Confining the equilibrium size of ³A₁ in two electrons on three charges 2/3 (isosceles triangle with apex angle 90°)

Two electrons move in the continuum around fixed point charges: X(1) and X(3) are each a distance R from X(2), at an angle of 90°. In atomic units Ĥ = h₁ + h₂ + 1/r₁₂ + C/R, with h = −∇²/2 − (2/3)/r_X(1) − (2/3)/r_X(2) − (2/3)/r_X(3). Here C/R is the centres' exact repulsion, so C is 2·(4/9)/1 + (4/9)/1.414 ≈ 1.203. The point group is C2v, with X(1) at (0, 0.71, −0.24)R, X(2) at (0, 0, 0.47)R and X(3) at (0, −0.71, −0.24)R. E(R) is the lowest level in ³A₁ (totally symmetric). Where is its minimum, with the shape held fixed?

Bounds are rounded outwards (lower ones down, upper ones up), C is rounded down in the bound for small R, and each chord's constant term comes from its rounded slope. Gaps and percentages come from the printed numbers, and the gaps are rounded up.

At each size, h is replaced by certified lower bounds on its levels, and 1/r₁₂ by the smaller (Q r₁₂ Q)⁻¹ on a set Q of orbital pairs. That is Bazley's lower bound on E, and it also gives a ρ below the next level. A normalized ψ of K correlated Gaussians gives the upper bound λ, with residual r = (Ĥ − λ)ψ. For a shift c that makes Ĥ + c positive, (Ĥ − E)(Ĥ − ρ)/(Ĥ + c) ≥ 0. This weighted form of Temple's inequality puts E within the gap μ(ρ + c)/(ρ − λ) of λ, for a certified μ ≥ ⟨r|(Ĥ + c)⁻¹|r⟩, rounded up far enough to cover the rounding of λ. An uncertified scan with a small basis locates the well and guides the choice of sizes. At R = 3.45, where ρ = −0.411 and c = 1.682:

K | λ | weighted gap
8 | −0.4974 | 0.0114·1.271/0.0864 ≤ 0.1678
16 | −0.5018 | 0.00323·1.271/0.0908 ≤ 0.0453
32 | −0.50322 | 0.000578·1.271/0.09222 ≤ 0.00797
64 | −0.50344 | 9.19×10⁻⁵·1.271/0.09244 ≤ 0.00127
128 | −0.503480 | 1.23×10⁻⁵·1.271/0.092480 ≤ 0.000170
256 | −0.5034851 | 1.88×10⁻⁶·1.271/0.0924851 ≤ 0.0000259

The well's lowest upper bound is U = −0.5034851, at R = 3.45. Other sizes, each with its own c, can do with fewer Gaussians where they lie well above that:

R | Bazley | ρ | K | λ | weighted gap | best lower bound L | seconds
1 | −0.2286 | −0.222 | 8 | −0.2204 | no bound | −0.2286 | 12
2 | −0.4791 | −0.431 | 64 | −0.47596 | 0.000139·1.638/0.04496 ≤ 0.00507 | −0.4791 | 17
2.65 | −0.5017 | −0.430 | 128 | −0.498762 | 1.66×10⁻⁵·1.406/0.068762 ≤ 0.000340 | −0.499102 | 27
3 | −0.5047 | −0.422 | 256 | −0.5023327 | 2.01×10⁻⁶·1.327/0.0803327 ≤ 0.0000333 | −0.5023660 | 67
3.2 | −0.5059 | −0.418 | 256 | −0.5031791 | 1.89×10⁻⁶·1.297/0.0851791 ≤ 0.0000288 | −0.5032079 | 65
3.3 | −0.5060 | −0.415 | 256 | −0.5033855 | 1.67×10⁻⁶·1.291/0.0883855 ≤ 0.0000244 | −0.5034099 | 65
3.35 | −0.5061 | −0.413 | 256 | −0.5034444 | 1.81×10⁻⁶·1.278/0.0904444 ≤ 0.0000256 | −0.5034700 | 57
3.45 | −0.5062 | −0.411 | 256 | −0.5034851 | 1.88×10⁻⁶·1.271/0.0924851 ≤ 0.0000259 | −0.5035110 | 67
3.55 | −0.5060 | −0.408 | 256 | −0.5034354 | 1.54×10⁻⁶·1.264/0.0954354 ≤ 0.0000204 | −0.5034558 | 68
3.62 | −0.5062 | −0.406 | 256 | −0.5033536 | 1.60×10⁻⁶·1.252/0.0973536 ≤ 0.0000206 | −0.5033742 | 70
3.75 | −0.5057 | −0.403 | 256 | −0.5031132 | 1.58×10⁻⁶·1.247/0.1001132 ≤ 0.0000197 | −0.5031329 | 67
4 | −0.5049 | −0.396 | 128 | −0.502383 | 8.93×10⁻⁶·1.234/0.106383 ≤ 0.000104 | −0.502487 | 22
4.45 | −0.5027 | −0.390 | 128 | −0.5004496 | 7.77×10⁻⁶·1.21/0.1104496 ≤ 0.0000852 | −0.5005348 | 22
5.3 | −0.4972 | −0.371 | 64 | −0.495579 | 4.17×10⁻⁵·1.192/0.124579 ≤ 0.000399 | −0.495978 | 13
7 | −0.4867 | −0.358 | 16 | −0.48466 | 0.000876·1.221/0.12666 ≤ 0.00845 | −0.4867 | 13
10.5 | −0.4713 | −0.370 | 8 | −0.4691 | 0.00302·1.246/0.0991 ≤ 0.0380 | −0.4713 | 35
17 | −0.4618 | −0.325 | 8 | −0.4588 | 0.00281·1.335/0.1338 ≤ 0.0281 | −0.4618 | 22
28 | −0.4547 | −0.317 | 8 | −0.4525 | 0.00280·1.371/0.1355 ≤ 0.0284 | −0.4547 | 29
47 | −0.4504 | −0.298 | 8 | −0.4487 | 0.00280·1.407/0.1507 ≤ 0.0262 | −0.4504 | 20

Scaling lengths by R turns R²Ĥ into a kinetic energy plus R times a fixed potential, so R²E is concave and lies above its chords. Between sizes a and b, R²(E − U) is therefore at least its own chord less |U|(R − a)(b − R). Give each size with L > U the reach w = R√((L − U)/|U|), rounded down. By Cauchy–Schwarz, E stays above U between two sizes whose reaches add up to more than the step between them:

R | L − U | w | w + next w, against the step
1 | 0.2748851 | 0.738 | 1.178 > 1
2 | 0.0243851 | 0.44 | 0.687 > 0.65
2.65 | 0.0043831 | 0.247 | 0.388 > 0.35
3 | 0.0011191 | 0.141 | 0.216 > 0.2
3.2 | 0.0002772 | 0.075 | 0.1153 > 0.1
3.3 | 0.0000752 | 0.0403 | 0.0586 > 0.05
3.35 | 0.0000151 | 0.0183 | —
3.45 | −0.0000259 | no reach | —
3.55 | 0.0000293 | 0.027 | 0.0807 > 0.07
3.62 | 0.0001109 | 0.0537 | 0.1528 > 0.13
3.75 | 0.0003522 | 0.0991 | 0.2771 > 0.25
4 | 0.0009981 | 0.178 | 0.518 > 0.45
4.45 | 0.0029503 | 0.34 | 0.987 > 0.85
5.3 | 0.0075071 | 0.647 | 1.917 > 1.7
7 | 0.0167851 | 1.27 | 3.92 > 3.5
10.5 | 0.0321851 | 2.65 | 7.54 > 6.5
17 | 0.0416851 | 4.89 | 13.6 > 11
28 | 0.0487851 | 8.71 | 23.91 > 19
47 | 0.0530851 | 15.2 | —

For small R, uniting the centres and dropping the electrons' repulsion (1s 2s, charge 2) gives E ≥ −2.5 + 1.2031/R, which is at least −0.50 up to R = 0.6. Its reach there is 0.0499, and 0.7879 > 0.4 joins it to R = 1. For large R, the lowest level of h is above −0.2508 at R = 47 and never falls on stretching (Lieb and Simon), so from there on E ≥ −0.5016 > U. Over all R, then, E is lowest between R = 3.35 and 3.55 (±2.9%). The chords there, rounded down to R²E ≥ 5.8352028 − 3.4284761R and 6.1427510 − 3.5176205R, keep E above −0.503601 and −0.503588, so that minimum is in [−0.503601, −0.5034851]. The minimum is between 0.0590406 and 0.059157 below separated centres with one 1s electron on a charge 2/3 and one 1s electron on another charge 2/3 (−2/9 − 2/9 = −4/9), a depth known to ±0.098%. Other ways of breaking up, or of changing shape, may lie lower. Bazley's bounds alone first exceed U at R = 2.65 and 4.45, going outwards.